A relativistic kinetic energy with a quartic potential on the line

(a) A particle on the line has H = √(p² + M²) + V with M = 0 and V = x⁴/2 + |x|³/2 − |x| (ħ = c = 1). Enclose its lowest energy E₀ among odd states.
(b) As in (a), with V = 2x⁴ + |x|³/2 − |x|.
(c) As in (a), with V = 9x⁴ + |x|³/2 − |x|.

Bounds are rounded outwards (lower ones down, upper ones up), and Kato's constant is rounded down. Gaps and percentages come from the rounded numbers as printed.

(a) Writing ψ = xf(|x|) makes f a radial function in 3 dimensions, on which |p| acts as it does there. As e^(−t|p|) preserves positivity, Barta's |p| ≥ (|p|φ)/φ holds for φ > 0. On the Poisson kernel b(b² + x²)^(−2), and on its integral over b, |p| acts as −∂/∂b. Take x > 0, since all terms are even.

Kato's inequality has the constant 2/π > 5/8 here, so |p| ≥ (5/8)/x. With U = V + (5/8)/x,
  x(U − 11/25) = x⁵/2 + x⁴/2 − x² − 11x/25 + 5/8 = (x − 4/5)²(x³/2 + 13x²/10 + 44x/25 + 4993/5125) + (2/205)(x − 39/100)² ≥ 0
so E₀ ≥ 11/25 = 0.44.

φ = (9/16 + x²)^(−1) gives |p| ≥ (3/2)/(9/16 + x²). With U = V + (3/2)/(9/16 + x²),
  (16x² + 9)(U − 7/8) = 8x⁶ + 8x⁵ + 9x⁴/2 − 23x³/2 − 14x² − 9x + 129/8 = (x − 7/8)²(8x⁴ + 22x³ + 295x²/8 + 579x/16 + 1032/49) + 865x²/25088 + 1083x/7168 ≥ 0
so E₀ ≥ 7/8 = 0.875.

φ = (16/9 + x²)^(−2) gives |p| ≥ (4 − 3x²/4)/(16/9 + x²). With U = V + (4 − 3x²/4)/(16/9 + x²),
  (9x² + 16)(U − 43/40) = 9x⁶/2 + 9x⁵/2 + 8x⁴ − x³ − 657x²/40 − 16x + 94/5 = (x − 5/6)²(9x⁴/2 + 12x³ + 199x²/8 + 257x/8 + 5533/1440) + 16(x − 1)² + 41x/432 + 6827/51840 ≥ 0
so E₀ ≥ 43/40 = 1.075.

Upper bound. The state f = e^(−a²x²/2) has ⟨H⟩ = 2a/√π + 15/(8a⁴) + 2/(√π·a³) − 2/(√π·a). That is least near a = 1.51, and a = 3/2 gives E₀ ≤ 3/√π + 10/27 + 16/(27√π) − 4/(3√π) < 1.646.

So 1.075 ≤ E₀ ≤ 1.646, a gap of 28% of the height above M + min V (2.05). Numerically (uncertified) E₀ ≈ 1.6234. On the same scale the lower bounds 0.440, 0.875 and 1.075 miss it by 58%, 37% and 27%, and the upper by 1.1%.

(b) Kato's inequality has the constant 2/π > 5/8 here, so |p| ≥ (5/8)/x. With U = V + (5/8)/x,
  x(U − 3/4) = 2x⁵ + x⁴/2 − x² − 3x/4 + 5/8 = x(x − 2/3)²(2x² + 19x/6 + 10/3) + (55/27)(x − 241/440)² + 1319/95040 ≥ 0
so E₀ ≥ 3/4 = 0.75.

φ = (4/9 + x²)^(−1) gives |p| ≥ (4/3)/(4/9 + x²). With U = V + (4/3)/(4/9 + x²),
  (9x² + 4)(U − 4/3) = 18x⁶ + 9x⁵/2 + 8x⁴ − 7x³ − 12x² − 4x + 20/3 = (x − 2/3)²(18x⁴ + 57x³/2 + 38x² + 31x + 80/7) + (64/63)(x − 5/4)² ≥ 0
so E₀ ≥ 4/3 > 1.333.

φ = (1 + x²)^(−2) gives |p| ≥ (3 − x²)/(1 + x²). With U = V + (3 − x²)/(1 + x²),
  (x² + 1)(U − 19/12) = 2x⁶ + x⁵/2 + 2x⁴ − x³/2 − 31x²/12 − x + 17/12 = (x − 3/4)²(2x⁴ + 7x³/2 + 49x²/8 + 215x/32 + 1471/6144) + (7803/2048)(x − 355/612)² ≥ 0
so E₀ ≥ 19/12 > 1.583.

Upper bound. The state f = e^(−a²x²/2) has ⟨H⟩ = 2a/√π + 15/(2a⁴) + 2/(√π·a³) − 2/(√π·a). That is least near a = 1.91, and a = 2 gives E₀ ≤ 4/√π + 15/32 + 1/(4√π) − 1/√π = 15/32 + 13/(4√π) < 2.303.

So 1.583 ≤ E₀ ≤ 2.303, a gap of 28% of the height above M + min V (2.59). Numerically (uncertified) E₀ ≈ 2.2678. On the same scale the lower bounds 0.750, 1.333 and 1.583 miss it by 59%, 36% and 26%, and the upper by 1.4%.

(c) Kato's inequality has the constant 2/π > 5/8 here, so |p| ≥ (5/8)/x. With U = V + (5/8)/x,
  x(U − 5/4) = 9x⁵ + x⁴/2 − x² − 5x/4 + 5/8 = (x − 1/2)²(9x³ + 19x²/2 + 29x/4 + 79/64) + (169/64)(x − 9/26)² ≥ 0
so E₀ ≥ 5/4 = 1.25.

φ = (1/4 + x²)^(−1) gives |p| ≥ 1/(1/4 + x²). With U = V + 1/(1/4 + x²),
  (4x² + 1)(U − 33/16) = 36x⁶ + 2x⁵ + 9x⁴ − 7x³/2 − 33x²/4 − x + 31/16 = (x − 1/2)²(36x⁴ + 38x³ + 38x² + 25x + 29/4) + 1/8 ≥ 0
so E₀ ≥ 33/16 > 2.062.

φ = (9/16 + x²)^(−2) gives |p| ≥ (9/4 − 4x²/3)/(9/16 + x²). With U = V + (9/4 − 4x²/3)/(9/16 + x²),
  (16x² + 9)(U − 39/16) = 144x⁶ + 8x⁵ + 81x⁴ − 23x³/2 − 181x²/3 − 9x + 225/16 = (x − 1/2)²(144x⁴ + 152x³ + 197x² + 295x/2 + 71/12) + 32(x − 5/8)² + x/24 + 1/12 ≥ 0
so E₀ ≥ 39/16 > 2.437.

Upper bound. The state f = e^(−a²x²/2) has ⟨H⟩ = 2a/√π + 135/(4a⁴) + 2/(√π·a³) − 2/(√π·a). That is least near a = 2.56, and a = 5/2 gives E₀ ≤ 5/√π + 108/125 + 16/(125√π) − 4/(5√π) < 3.306.

So 2.437 ≤ E₀ ≤ 3.306, a gap of 25% of the height above M + min V (3.49). Numerically (uncertified) E₀ ≈ 3.2784. On the same scale the lower bounds 1.250, 2.062 and 2.437 miss it by 58%, 35% and 24%, and the upper by 0.79%.